Weighted clusters for the spin-1/2 XXZ model on the bilayer star lattice, J = (1, 1, 1), Δ = 0.5

Spins 1/2 sit on the infinite bilayer star lattice. Its 2D cell has twelve sites (A1 to A12), and A5(0,−1) is A5 shifted by (0,−1) cells. Each cell's 24 bonds form three symmetry classes:
class 1, J₁ = 1: A1–A3, A1–A12, A2–A7, A2–A9, A3–A12, A4–A5, A4–A8, A5–A8, A6–A10, A6–A11, A7–A9, A10–A11 (in a layer, making triangles)
class 2, J₂ = 1: A1–A5(0,−1), A2–A6(0,−1), A3–A4, A7–A11(−1,0), A8–A12(1,0), A9–A10 (in a layer, making dimers)
class 3, J₃ = 1: A1–A2, A3–A9, A4–A10, A5–A6, A7–A12, A8–A11 (rungs, making dimers)
H = Σ J (SˣᵢSˣⱼ + SʸᵢSʸⱼ + Δ SᶻᵢSᶻⱼ) counts each bond once, with Δ = 0.5 and ħ = 1. Bound the ground-state energy per site, e.

Bounds are rounded outwards (lower ones down, upper ones up). Gaps and percentages come from the printed numbers.

Let t₁, t₂, t₃ be the means of ⟨SˣSˣ + SʸSʸ⟩ over each class and z₁, z₂, z₃ those of ⟨SᶻSᶻ⟩ over each class. Then e = t₁ + 0.5 t₂ + 0.5 t₃ + 0.5 z₁ + 0.25 z₂ + 0.25 z₃. One bond splits by its total Sᶻ, with levels −0.625, 0.375, 0.125. Term by term, e ≥ −2 × 0.625 = −1.2500.

Any state bounds e from above. These repeat a unit along the given cell vectors, perhaps with commuting or disjoint gates on top, so that interval arithmetic can evaluate them on the infinite lattice.
optimized unit | repeated by | e ≤
twelve unentangled spins | (1,0) (0,1) | −0.375 + 10⁻⁶
twelve spins with 24 commuting gates exp(−iθSᶻSᶻ), one a bond, in local axes | (1,0) (0,1) | −0.4575
one 12-site cluster | (1,0) (0,1) | −0.4650
one 12-site cluster joined by two 4-site gates | (1,0) (0,1) | −0.4933

For Anderson's cluster bound, spread one cell's total couplings, 12 for t₁, 6 for t₂, 6 for t₃, 6 for z₁, 3 for z₂ and 3 for z₃, over the matching terms in a cluster, to make an operator W. Averaged over its symmetry copies, ⟨W⟩ = 12e in the ground state, so e ≥ λ/12 for its lowest eigenvalue λ. The weights can be tuned, and other terms added with weights that cancel over equivalent places, since neither changes that average. These are six of 50 clusters tried with tuned weights, each the best trade-off of bound and simplicity in its size range, except V, picked as a weaker contrast:
I, A1 with its four neighbours and one further site: A1, A5(0,−1), A2, A6(0,−1), A3, A12
II, A1 with three of its four neighbours and four further sites: A1, A2, A3, A12, A7, A9, A4, A8(−1,0)
III, A1 with its four neighbours and five further sites: A1, A5(0,−1), A2, A6(0,−1), A3, A12, A7, A9, A4, A8(−1,0)
IV, a class-1 triangle with its six neighbours and three further sites: A1, A3, A12, A2, A7, A9, A4, A5(0,−1), A8(−1,0), A10, A6(0,−1), A11(−1,0)
V, a square with its eight neighbours: A1, A2, A6(0,−1), A5(0,−1), A3, A7, A9, A12, A4(0,−1), A8(0,−1), A10(0,−1), A11(0,−1)
VI, A1 with its four neighbours and nine further sites: A1, A5(0,−1), A2, A6(0,−1), A3, A12, A7, A9, A4(0,−1), A8(0,−1), A4, A8(−1,0), A10, A11(−1,0)

The table has certified lower bounds on e, with the number of free weights in brackets. The gap is from a row's best bound to the best trial state's energy, relative to that energy's magnitude, 0.4933.
cluster | sites | bonds by class | equal weights | tuned weights | added pair terms | added four-site terms | gap | seconds
I | 6 | 3+2+2 | −0.6299 | −0.5412 (6) | −0.5403 (8) | −0.5401 (11) | 9.5% | 0.3
II | 8 | 6+2+3 | −0.5879 | −0.5363 (8) | −0.5337 (16) | not run | 8.2% | 0.4
III | 10 | 6+4+4 | −0.5493 | −0.5260 (14) | −0.5226 (36) | not run | 5.9% | 1
IV | 12 | 6+6+6 | −0.5435 | −0.5221 (2) | none free | −0.5221 (3) | 5.8% | 2
V | 12 | 12+2+6 | −0.6177 | −0.5281 (4) | −0.5253 (6) | not run | 6.5% | 2
VI | 14 | 9+6+6 | −0.5575 | −0.5176 (22) | −0.5157 (68) | not run | 4.5% | 42
On VI, tuned weights close 62% of the gap from −0.5575 and added pair terms 3.0%. The 10 sites of III beat the 12 of V by 0.0027.

Number the sites of IV from 1 to 12. Each row's terms share its weight evenly.
for | terms | equal weight | mean in a ground state of that W | tuned weight
t₁ | 1–2, 1–3, 2–3, 4–5, 4–6, 5–6 | 12 | −0.145 | 12
t₂ | 1–8, 2–7, 3–9, 4–11, 5–12, 6–10 | 6 | −0.273 | 6
t₃ | 1–4, 2–6, 3–5 | 3 | −0.292 | 6.7
t₃ | 7–10, 8–11, 9–12 | 3 | −0.391 | −0.7
z₁ | 1–2, 1–3, 2–3, 4–5, 4–6, 5–6 | 6 | −0.061 | 6
z₂ | 1–8, 2–7, 3–9, 4–11, 5–12, 6–10 | 3 | −0.101 | 3
z₃ | 1–4, 2–6, 3–5 | 1.5 | −0.111 | 2.6
z₃ | 7–10, 8–11, 9–12 | 1.5 | −0.171 | 0.4
Equal weights let t₃ be −0.391 on 7–10 but −0.292 on the equivalent 1–4. Tuning gives these two terms the weights −0.23 and 2.2, and both means become −0.312 in a mixture of the tuned W's lowest states. For total Sᶻ = 0, 1, 2, 3, 4, W's lowest levels are −6.2652, −6.1007, −5.8836, −5.6107, −3.6550, and no other sector goes below the least of them. With these rounded weights, interval Cholesky factorization proves W ≥ −6.2653, so e ≥ −0.5222. The table's −0.5221 comes from a separate certificate, with the weights tuned to seven decimals.

The best lower bound is the table's entry for VI with added pair terms, whose certificate isn't printed. So −0.5157 ≤ e ≤ −0.4933, which is 0.1183 to 0.1407 below the unentangled state's −0.375. Diagonalizing 12 sites with periods (1,0) (0,1) gives an uncertified −0.5220, which the lower bound rules out for the infinite lattice.
uncertified mean | optimum of cluster VI | best trial state | difference × coefficient in e
t₁ | −0.1264 | −0.1124 | 0.0140
t₂ | −0.2955 | −0.2474 | 0.0241
t₃ | −0.3252 | −0.3541 | −0.0145
z₁ | −0.0437 | −0.0420 | 0.0009
z₂ | −0.1058 | −0.0918 | 0.0035
z₃ | −0.1227 | −0.1450 | −0.0056
The last column adds up to 0.0224, which is cluster VI's gap.

Retuning cluster IV, without added terms, at other values of Δ gives these bounds, beside some of its uncertified means:
Δ | e ≥ | z₁ | z₂ | z₃
−0.1 | −0.4400 | −0.02 | −0.09 | −0.09
0.1 | −0.4639 | −0.03 | −0.10 | −0.10
0.3 | −0.4913 | −0.04 | −0.11 | −0.11
0.7 | −0.5564 | −0.05 | −0.13 | −0.13
0.9 | −0.5941 | −0.06 | −0.14 | −0.14
1.3 | −0.6790 | −0.07 | −0.16 | −0.16
Used as a trial state at another Δ, the original ground state has energy e + (z₁ + 0.5 z₂ + 0.5 z₃)(Δ − 0.5), which can't be below that row's bound. Since e ≤ −0.4933, Δ = 1.3 gives z₁ + 0.5 z₂ + 0.5 z₃ ≥ (−0.6790 + 0.4933)/0.8 ≥ −0.233 and Δ = −0.1 gives z₁ + 0.5 z₂ + 0.5 z₃ ≤ (−0.4400 + 0.4933)/(−0.6) ≤ −0.088.